An electron in a tetragonal nanocrystal with 14 facets

In nm, the crystal is cut out by z ≤ 3, x + y ≤ 4 and x + y + 2z ≤ 7, with their images under all sign changes and the exchange of x and y. Bound the lowest eigenvalue λ of the continuum −∇² with hard walls, and the confinement energy 38.1λ/m meV for an effective mass of m = 0.1 electron masses.

Bounds are rounded outwards (lower ones down, upper ones up). Gaps, percentages and energies in meV come from the printed bounds.

facet | copies | corners | area | distance from (0, 0, 0) | copies×area/distance
z = 3 | 2 | (0, −1, 3), (1, 0, 3), (0, 1, 3), (−1, 0, 3) | 2 | 3 | 4/3
x + y = 4 | 4 | (4, 0, −3/2), (0, 4, −3/2), (0, 4, 3/2), (4, 0, 3/2) | 12√2 | 2√2 | 24
x + y + 2z = 7 | 8 | (0, 1, 3), (1, 0, 3), (4, 0, 3/2), (0, 4, 3/2) | 15√6/4 | 7√6/6 | 180/7

The volume is 4 + 64 + 70 = 138, and a ball of that volume has a lower level (Faber–Krahn), so λ ≥ 0.9603. A trial state that is constant on scaled copies of the surface gives λ ≤ π²Σ(area/distance)/(3×volume) ≈ π²×51.048/(3×138.00), at most 1.217.

The section at height z or −z has the area S = 32 for 0 ≤ z ≤ 3/2 and 98 − 56z + 8z² for 3/2 ≤ z ≤ 3. By Faber–Krahn in the plane it costs at least V = (2.4048255…)²π/S, so the lowest level of −f″ + Vf is a lower bound. With each slab's least V, integrate −f″ + Vf = 0.888f downwards from f(3) = 0:

down to z | largest S | V ≥ | −f′/f
2.8 | 3.920 | 4.63 | 5.25
2.6 | 6.480 | 2.80 | 2.78
2.4 | 9.680 | 1.87 | 1.92
2.2 | 13.52 | 1.34 | 1.45
2 | 18.00 | 1.00 | 1.14
1.8 | 23.12 | 0.785 | 0.914
1.6 | 28.88 | 0.629 | 0.728
1.4 | 32.00 | 0.567 | 0.579
1.2 | 32.00 | 0.567 | 0.461
1 | 32.00 | 0.567 | 0.363
0.8 | 32.00 | 0.567 | 0.278
0.6 | 32.00 | 0.567 | 0.202
0.4 | 32.00 | 0.567 | 0.133
0.2 | 32.00 | 0.567 | 0.066
0 | 32.00 | 0.567 | 0.0019

With no node and f still growing at the middle, λ ≥ 0.888. Among states even under x → −x, y → −y and z → −z, Liu's Crouzeix–Raviart bound (8798 faces) puts the first two levels above 0.981 and 2.62. Given the second, Lehmann–Goerisch turns each Ritz upper bound into a lower one, here with polynomials on 70 tetrahedra:

degree | functions | lower | upper | gap/upper | time
2 | 92 | 1.025 | 1.041 | 1.5% | 20 ms
3 | 310 | 1.03082 | 1.03163 | 0.079% | 40 ms
4 | 736 | 1.03110 | 1.03127 | 0.016% | 80 ms
6 | 2492 | 1.031174 | 1.031197 | 0.0022% | 0.4 s

With 1.031174 ≤ λ ≤ 1.031197, the energy is 392.877 to 392.887 meV, of which Faber–Krahn proves 93% and the slices 86%. The lowest level that is odd under x → −x lies in [2.04096, 2.04133], by the same method, so it is 384.71 to 384.87 meV higher. The lowest level that is odd under z → −z lies in [2.18892, 2.18974], by the same method, so it is 441.09 to 441.42 meV higher.